Hydrogen near a hard wall

Let r₁ and r₂ be the distances from z = −3 and z = 3 on the axis. An electron is kept to z > 0, with ψ = 0 on the boundary and H = −½∇² − 1/r₂, in atomic units. Enclose E, the lowest level with L_z = 0, in the 3D continuum.

Bounds are rounded outwards (lower ones down, upper ones up), as are the least and greatest ratios before they are added. Gaps come from the printed numbers.

Removing the wall gives E ≥ −1/2. Moving it up to the nucleus instead gives E ≤ −1/8. The ball of radius 3 about the nucleus fits inside, so a local-energy bound in it gives E ≤ −0.4239.

With ξ, η = (r₁ ± r₂)/6 and ψ = f(ξ)g(η), 2r₁r₂(H − ε)ψ/ψ = α(ξ) + β(η), where
  αf = (1 − ξ²)f″ − 2ξf′ − (18εξ² + 6ξ)f,
  βg = (η² − 1)g″ + 2ηg′ + (18εη² − 6η)g.
For positive f and g that vanish at the wall, min α + min β ≥ 0 proves E ≥ ε, and max α + max β ≤ 0 proves E ≤ ε, since (H − ε)ψ/ψ then has one sign (Barta). Write ε = −p²/18. Put t = (ξ − 1)/(ξ + 1) in f and η = 1 − t in g, with derivatives in t from now on. The form f = e^(−pξ)(ξ + 1)^σ u(t), with σ = 3/p − 1, keeps α bounded. When a quotient's numerator and denominator are expanded in t^j(1 − t)^(n − j), it is a weighted mean of the ratios of their coefficients.

At p = 3:
  αu = −(t − 2t² + t³)u″ − (1 − 14t + t²)u′ + 9u,
  u = 1,
  α = 9,
  with ratios 9/1 ≈ 9.000.
  βg = −(2t − t²)g″ − (2 − 2t)g′ − (15 − 24t + 9t²)g, and a finite β needs g″(1) = 0,
  g = (1 − t)(39 − 80t + 99t² − 82t³ + 52t⁴ − 22t⁵ + 5t⁶) = 39 − 119t + 179t² − 181t³ + 134t⁴ − 74t⁵ + 27t⁶ − 5t⁷,
  β = (−347 + 704t − 856t² + 766t³ − 819t⁴ + 972t⁵ − 791t⁶ + 318t⁷ − 45t⁸)/(39 − 80t + 99t² − 82t³ + 52t⁴ − 22t⁵ + 5t⁶),
  with ratios −347/39 ≈ −8.897, −2072/232 ≈ −8.931, −5644/631 ≈ −8.945, −9018/1016 ≈ −8.876, −9479/1057 ≈ −8.968, −6556/730 ≈ −8.981, −2901/328 ≈ −8.845, −778/88 ≈ −8.841, −98/11 ≈ −8.909.
Since 9.00 − 8.99 > 0, E ≥ −0.5000.

At p = 2.96:
  5476αu = −(5476t − 10952t² + 5476t³)u″ − (5476 − 75639.84t + 5328t²)u′ + (47466.4416 − t)u,
  u = 1,
  α = (47466.4416 − t)/5476,
  with ratios 47466.4416/5476 ≈ 8.668, 47465.4416/5476 ≈ 8.668.
  βg = −(2t − t²)g″ − (2 − 2t)g′ − (14.7616 − 23.5232t + 8.7616t²)g,
  g = (1 − t)(35 − 71t + 86t² − 67t³ + 38t⁴ − 14t⁵ + 3t⁶) = 35 − 106t + 157t² − 153t³ + 105t⁴ − 52t⁵ + 17t⁶ − 3t⁷,
  β = (−304.656 + 615.3856t − 806.3008t² + 878.096t³ − 946.4928t⁴ + 847.5712t⁵ − 538.5504t⁶ + 193.232t⁷ − 26.2848t⁸)/(35 − 71t + 86t² − 67t³ + 38t⁴ − 14t⁵ + 3t⁶),
  with ratios −304.656/35 ≈ −8.704, −1821.8624/209 ≈ −8.717, −5028.9696/569 ≈ −8.838, −8097.3472/918 ≈ −8.821, −8437.9488/958 ≈ −8.808, −5805.696/663 ≈ −8.757, −2595.616/298 ≈ −8.710, −704/80 ≈ −8.800, −88/10 ≈ −8.800.
Since 8.67 − 8.70 < 0, E ≤ −0.4867.

Polynomials fitted to flatten α and β do better, and are checked exactly. Numerical solutions guide the fits and each ε. The ranges are taken at ε ≈ E, and gaps are relative to the free level's binding 1/2. Degree 2 was dropped as too coarse.
degree | range of α | range of β | lower | upper | relative gap | seconds
3 | 2.1e-9 | 2.9 | −0.72 | −0.37 | 0.70 | 0.2
4 | 1.4e-10 | 1.7 | −0.64 | −0.42 | 0.44 | 0.2
6 | 8.8e-13 | 0.071 | −0.4961 | −0.4898 | 0.013 | 0.1
8 | 1.3e-14 | 0.0018 | −0.49276 | −0.49260 | 3.2e-4 | 0.2
11 | 5.3e-15 | 8.8e-6 | −0.49267917 | −0.49267840 | 1.5e-6 | 0.2
15 | 5.0e-15 | 1.1e-8 | −0.49267878965 | −0.49267878868 | 1.9e-9 | 0.3
α and β approach the separation constants 8.817 and −8.817 (uncertified).

Varying the nucleus's z:
nucleus's z | lower | upper
2.1 | −0.46686 | −0.46685
2.7 | −0.48785 | −0.48784
3 | −0.49268 | −0.49267
4.2 | −0.49908 | −0.49907